Ten s and d bosons between the U(5) and SU(3) limits: the lowest L = 8 level

In the interacting boson model of a nucleus, ten bosons occupy one s and five d states. With n_d the number of d bosons, d̃_m = (−1)^m d_(−m) and T_k = [d† × d̃] coupled to rank k,
H = 35 n_d − Q·Q + n_d², Q = d†s + s†d̃ − (√7/2) T₂,
in units of the quadrupole strength. Bound E, the lowest energy with angular momentum L = 8.

After allowing for any numerical error, bounds are rounded outwards (lower ones down, upper ones up), and gaps come from the printed numbers. In the pair matrices, diagonal elements are rounded down, and the others away from zero.

Q is a generator of SU(3), and Q·Q = C/2 − 3L(L + 1)/8, with the Casimir C = λ² + μ² + λμ + 3λ + 3μ. So at L = 8, H = f − 0.5 C, with f = 35 n_d + n_d² + 27, and E is at least the sum of the parts' minima. This L allows the d-boson seniorities τ = 4, 5, 6, 7, 8, … with n_d = τ, τ + 2, …, and f is least at n_d = 4, τ = 4. With C ≤ 20·23 (at λ = 20, μ = 0), E ≥ 183 − 230 ≥ −47.00.

H is also a sum over 45 pairs, once one-body terms are shared among 9 partners. On the pair states (s², d²) of spin 0, (sd, d²) of spin 2 and d² of spin 4, the pair Hamiltonian, rounded so that its lowest eigenvalues can only fall, is [−1.1112, −4.4722; −4.4722, 5.8888], [1.1388, 3.7417; 3.7417, 10.1388] and 8.3888, with lowest eigenvalues ≥ −3.2902, −0.2136 and 8.3888. So E ≥ 45·(−3.2902) ≥ −148.06. Fixing ⟨L·L⟩ = 72 gives −14.01. That optimum is no state, since its unrounded moments give ⟨|d†s − s†d̃|²⟩ ≈ −27.

Squares of one-body operators can't be negative, so they can be subtracted from H first, as can any multiple of L·L − 72, which vanishes in this sector. The best choice, rounded, is O₁†·O₁ + 1.056 (L·L − 72), with O₁ = −0.43 d†s + 0.96 s†d̃ + 0.09 (√7/2) T₂. The pair matrices become [0.373, −2.6261; −2.6261, 18.6061], [0.8112, 3.6525; 3.6525, 16.5546] and 0.0064, with lowest eigenvalues ≥ 0.0023, 0.005 and 0.0064. So E ≥ 45·0.0023 ≥ 0.10. Unrounded, the bound is 0.15. Reoptimized, it falls to −14.01 without the squares of rank 2, while any other one kind can be left out to these digits.

The lowest L = 8 states of the three symmetry limits, and diagonalization (86 states), give upper bounds. The relaxations' moments are uncertified.
source | bound on E | ⟨n_d⟩ | ⟨n_d²⟩ | ⟨Q·Q⟩
U(5) vibrator | ≤ 61.01 | 4.00 | 16.00 | 95.00
O(6) γ-soft rotor | ≤ 82.55 | 5.36 | 30.45 | 135.64
SU(3) rotor | ≤ 90.24 | 6.95 | 50.08 | 203.00
diagonalization | ≤ 27.48 | 4.69 | 22.88 | 159.71
with squares (30 ms) | ≥ 0.15 | 2.67 | 20.70 | 113.87
pairs and L·L (30 ms) | ≥ −14.01 | 2.52 | 25.16 | 127.23
So 0.15 ≤ E ≤ 27.48, with the lower bound from the unrounded squares, which aren't printed. Relative to the quadrupole energy 159.71, the gaps are 47% for the separate Casimirs, 26% for pairs with ⟨L·L⟩ fixed and 17% with squares. Those last two fix only the mean of L·L, and mixing 6/35 of the true L = 20 level into the L = 0 one meets that at the energy (6/35)·377.50 + (29/35)·(−73.64) ≈ 3.70, which no positivity condition could exclude.

Two lower bounds and the upper bound, for even L up to 8:
L | Casimirs | with squares | E ≤
0 | −230.00 | −75.36 | −73.64
2 | −191.75 | −69.17 | −59.59
4 | −148.50 | −54.59 | −37.77
6 | −100.25 | −31.49 | −8.60
8 | −47.00 | 0.15 | 27.48
E(2) − E(0) lies between 4.47 and 15.77, and the ratio [E(4) − E(0)]/[E(2) − E(0)] between 1.31 and 8.03.